A waveguide of width 4 with one bulge

x | 0 | 2 | 8 | 12 | 18 | 22 | 23 | 24 | 27
ceiling | 4 | 5 | 3 | 6 | 9 | 7 | 5 | 5 | 6
floor | 0 | 1 | 1 | 1 | 1 | 2 | 3 | 1 | 2

Two hard walls run straight between these heights, and level beyond them. Bound the eigenvalues λₙ of −∇² below the continuum.

Bounds are rounded outwards (lower ones down, upper ones up), and all levels with the potential V are rounded down. Gaps and percentages come from the printed numbers.

The continuum's edge is π²/16 = 0.6168503. A cross-section of width w costs at least V = π²/w², so the lowest level of −f″ + Vf is a lower bound. Trial states f(x) times the local transverse ground state instead see W = V + (π²(a² + ab + b²)/3 + (a − b)²/4)/w², where a and b are the floor's and ceiling's slopes. So every level of −f″ + Wf is an upper bound (Born–Huang).

x | w | a, b | Ww²
0 to 2 | 4 | 1/2, 1/2 | 5π²/4 = 12.34
2 to 8 | 4 to 2 | 0, −1/3 | 28π²/27 + 1/36 = 10.26
8 to 12 | 2 to 5 | 0, 3/4 | 19π²/16 + 9/64 = 11.86
12 to 18 | 5 to 8 | 0, 1/2 | 13π²/12 + 1/16 = 10.75
18 to 22 | 8 to 5 | 1/4, −1/2 | 17π²/16 + 9/64 = 10.63
22 to 23 | 5 to 2 | 1, −2 | 2π² + 9/4 = 21.99
23 to 24 | 2 to 4 | −2, 0 | 7π²/3 + 1 = 24.03
24 to 27 | 4 | 1/3, 1/3 | 10π²/9 = 10.97

At the energy edge − κ², the solution that decays on the left starts with f′/f = κ. By Sturm, a level lies lower exactly if f has a node or ends with f′/f < −κ. In unit steps, integrate with each step's least V at κ = 0.61, and with its largest W at κ = 0.54. The integration carries unrounded values.

to x | w there | least V | f′/f | largest W | f′/f
1 | 4 | 0.617 | 0.610 | 0.771 | 0.632
2 | 4 | 0.617 | 0.610 | 0.771 | 0.658
3 | 11/3 | 0.617 | 0.610 | 0.763 | 0.661
4 | 10/3 | 0.734 | 0.676 | 0.924 | 0.748
5 | 3 | 0.888 | 0.775 | 1.140 | 0.875
6 | 8/3 | 1.097 | 0.898 | 1.443 | 1.034
7 | 7/3 | 1.388 | 1.047 | 1.885 | 1.230
8 | 2 | 1.813 | 1.234 | 2.566 | 1.482
9 | 11/4 | 1.305 | 1.054 | 2.965 | 1.619
10 | 7/2 | 0.806 | 0.808 | 1.568 | 1.160
11 | 17/4 | 0.546 | 0.624 | 0.968 | 0.863
12 | 5 | 0.395 | 0.481 | 0.657 | 0.653
13 | 11/2 | 0.326 | 0.382 | 0.430 | 0.463
14 | 6 | 0.274 | 0.298 | 0.356 | 0.338
15 | 13/2 | 0.234 | 0.221 | 0.299 | 0.232
16 | 7 | 0.201 | 0.144 | 0.255 | 0.129
17 | 15/2 | 0.175 | 0.064 | 0.219 | 0.017
18 | 8 | 0.154 | −0.027 | 0.191 | −0.121
19 | 29/4 | 0.154 | −0.124 | 0.202 | −0.286
20 | 13/2 | 0.188 | −0.209 | 0.252 | −0.511
21 | 23/4 | 0.234 | −0.279 | 0.321 | −1.054
22 | 5 | 0.299 | −0.311 | 0.425 | node
23 | 2 | 0.395 | −0.239 | 5.497 | –
24 | 4 | 0.617 | 0.119 | 6.007 | –
25 | 4 | 0.617 | 0.407 | 0.685 | –
26 | 4 | 0.617 | 0.542 | 0.685 | –
27 | 4 | 0.617 | 0.589 | 0.685 | –

The first ends above −0.61 with no node, so no level is below 0.2447. The second has a node, so λ₁ ≤ 0.3253. These and finer steps give these levels, where with V only the first is a bound:

step | levels with V | with W
1 | 0.2494, 0.4329, 0.61210 | 0.3198, 0.5781
1/4 | 0.2656, 0.4721 | 0.2992, 0.5383
1/32 | 0.2706, 0.4833 | 0.2940, 0.5285

Cutting off a lead 1.5 widths down with a Robin wall of coefficient κ leaves a tail that costs at least its threshold minus κ². So λₙ is at least the smaller of that and the cut region's n-th level, which finite elements bound by Lehmann–Goerisch. The same functions, with tails that decay at the rate κ, give upper bounds. Binding is the edge minus the upper bound.

n | κ | lower | upper | binding/edge | gap/binding
1 | 0.5734 | 0.287909 | 0.287910 | 53.3% | 0.00030%
2 | 0.3174 | 0.516037 | 0.516041 | 16.3% | 0.0040%

Neumann cuts at x = 0 and 27 leave level 3 at or above 0.7803, so exactly two levels lie below the edge. Of the binding energies of the first two, in steps of 1/32, V gives 105% and 132%, and W gives 98% and 88%.